Which solvable potential comes closest to a Coulomb potential with a Gaussian core?

In the continuum in three dimensions, H = −½∇² + V(r) in atomic units, with V(r) = −1/r + 10e^(−r²). With n radial nodes, bound the levels (n = 1, ℓ = 0), (n = 0, ℓ = 2), (n = 1, ℓ = 1) and (n = 2, ℓ = 0) by pointwise comparison with solvable potentials. Errors, in brackets, are relative to the binding energy.

Bounds are rounded outwards (lower ones down, upper ones up). Errors and the gap come from the printed numbers.

Let U be V plus the centrifugal term. If U − W ≥ c everywhere, min–max puts each level above c plus W's level, and U − W ≤ c puts it below. Each c is proved in interval arithmetic, for rounded parameters. Only some of the forms tried are listed. On each side the last is the best, leaving aside any that barely improves on a simpler one. Errors are measured from the middle of the node count's interval.

For n = 1, ℓ = 0, U = −1/r + 10e^(−r²), and a validated node count gives −0.06540 < E < −0.06539.
- The Pöschl–Teller form, W = ½[α²s(s − 1)/sinh²(αr) − α²b(b + 1) sech²(αr)], has the level ½[−α²(b − s − 2n)²] if b > s + 2n. With α = 0.21, s = 0.94 and b = 3.74: W = −0.00124362/sinh²(0.21r) − 0.39089358 sech²(0.21r) and U − W ≥ −0.0773, tightest at r ≈ 2.5 and 9.6. Adding ½[−(0.21·0.8)²] ≈ −0.01411 gives E ≥ −0.0915 (40%).
- The pseudoharmonic form, W = ½[s(s − 1)/r² + b²r²], has the level ½[b(4n + 2s + 1)]. With s = 2.91 and b = 0.00985: W = 2.77905/r² + 0.00004851125r² and U − W ≤ −0.07437, tightest at r ≈ 0.94 and 23. Adding ½[0.00985·10.82] ≈ 0.05329 gives E ≤ −0.0210 (68%).
- Pöschl–Teller, with α = 0.055, s = 2.94 and b = 9.2: W = 0.008626695/sinh²(0.055r) − 0.141933 sech²(0.055r) and U − W ≤ 0.00001, tightest at r ≈ 16 and ∞. Adding ½[−(0.055·4.26)²] ≈ −0.02745 gives E ≤ −0.0274 (58%).
- The Kratzer form, W = ½[s(s − 1)/r² − b/r], has the level ½[−b²/(2n + 2s)²]. With s = 3.49 and b = 3.36: W = 4.34505/r² − 1.68/r and U − W ≤ 0.02721, tightest at r ≈ 1.0 and 13. Adding ½[−(3.36/8.98)²] ≈ −0.07000 gives E ≤ −0.0427 (35%).
The gap is 75%. This is how far the two best curves lie from U:
r | 2.5 | 8 | 12 | 16 | 21
probability inside r | 2% | 15% | 56% | 87% | 98%
Pöschl–Teller, below | 0.0010 | 0.0032 | 0.0040 | 0.0167 | 0.0299
Kratzer, above | 0.4311 | 0.0101 | 0.0007 | 0.0017 | 0.0047

For n = 0, ℓ = 2, U = −1/r + 10e^(−r²) + 3/r², and a validated node count gives −0.055288 < E < −0.055287.
- Pöschl–Teller, with α = 0.11, s = 1.96 and b = 3.51: W = 0.01138368/sinh²(0.11r) − 0.095772105 sech²(0.11r) and U − W ≥ −0.04249, tightest at r ≈ 5.4 and 13. Adding ½[−(0.11·1.55)²] ≈ −0.01454 gives E ≥ −0.0571 (3.3%).
- Coulomb, with s = 3 and b = 2: W = 3/r² − 1/r and U − W ≥ 0, tightest at r = ∞. Adding ½[−(2/6)²] ≈ −0.055556 gives E ≥ −0.05556 (0.49%).
- Pöschl–Teller, with α = 0.081, s = 3.98 and b = 7.54: W = 0.0389080422/sinh²(0.081r) − 0.2112366438 sech²(0.081r) and U − W ≤ 0.00024, tightest at r ≈ 11 and ∞. Adding ½[−(0.081·3.56)²] ≈ −0.04158 gives E ≤ −0.0413 (25%).
- Kratzer, with s = 4.41 and b = 3.71: W = 7.51905/r² − 1.855/r and U − W ≤ 0.04045, tightest at r ≈ 11. Adding ½[−(3.71/8.82)²] ≈ −0.08847 gives E ≤ −0.0480 (13%).

For n = 1, ℓ = 1, U = −1/r + 10e^(−r²) + 1/r², and a validated node count gives −0.04942 < E < −0.04941.
- Pöschl–Teller, with α = 0.16, s = 1.63 and b = 4.26: W = 0.01314432/sinh²(0.16r) − 0.28681728 sech²(0.16r) and U − W ≥ −0.0545, tightest at r ≈ 2.6 and 13. Adding ½[−(0.16·0.63)²] ≈ −0.00508 gives E ≥ −0.0596 (21%).
- Coulomb, with s = 2 and b = 2: W = 1/r² − 1/r and U − W ≥ 0, tightest at r = ∞. Adding ½[−(2/6)²] ≈ −0.05556 gives E ≥ −0.0556 (13%).
- Pseudoharmonic, with s = 3.29 and b = 0.00733: W = 3.76705/r² + 0.00002686445r² and U − W ≤ −0.0603, tightest at r ≈ 0.94 and 28. Adding ½[0.00733·11.58] ≈ 0.04244 gives E ≤ −0.0178 (64%).
- Pöschl–Teller, with α = 0.044, s = 3.31 and b = 10.2: W = 0.0074014248/sinh²(0.044r) − 0.11058432 sech²(0.044r) and U − W ≤ 0.00061, tightest at r ≈ 19 and ∞. Adding ½[−(0.044·4.89)²] ≈ −0.02315 gives E ≤ −0.0225 (54%).
- Kratzer, with s = 3.77 and b = 3.1: W = 5.22145/r² − 1.55/r and U − W ≤ 0.01792, tightest at r ≈ 1.0 and 15. Adding ½[−(3.1/9.54)²] ≈ −0.05280 gives E ≤ −0.0348 (30%).

For n = 2, ℓ = 0, U = −1/r + 10e^(−r²), and a validated node count gives −0.03519 < E < −0.03518.
- Coulomb, with s = 1 and b = 2: W = −1/r and U − W ≥ 0, tightest at r = ∞. Adding ½[−(2/6)²] ≈ −0.05556 gives E ≥ −0.0556 (58%).
- Pöschl–Teller, with α = 0.14, s = 0.94 and b = 5.7: W = −0.00055272/sinh²(0.14r) − 0.374262 sech²(0.14r) and U − W ≥ −0.0462, tightest at r ≈ 2.4 and 17. Adding ½[−(0.14·0.76)²] ≈ −0.00566 gives E ≥ −0.0519 (48%).
- Pöschl–Teller, with α = 0.025, s = 2.91 and b = 13.4: W = 0.00173690625/sinh²(0.025r) − 0.0603 sech²(0.025r) and U − W ≤ 0.00027, tightest at r ≈ 32 and ∞. Adding ½[−(0.025·6.49)²] ≈ −0.01316 gives E ≤ −0.0128 (64%).
- Kratzer, with s = 3.39 and b = 2.75: W = 4.05105/r² − 1.375/r and U − W ≤ 0.00868, tightest at r ≈ 22. Adding ½[−(2.75/10.78)²] ≈ −0.03254 gives E ≤ −0.0238 (32%).

By these comparisons, the step from (n = 1, ℓ = 0) up to (n = 0, ℓ = 2) is between −0.013 and 0.044, which leaves their order open.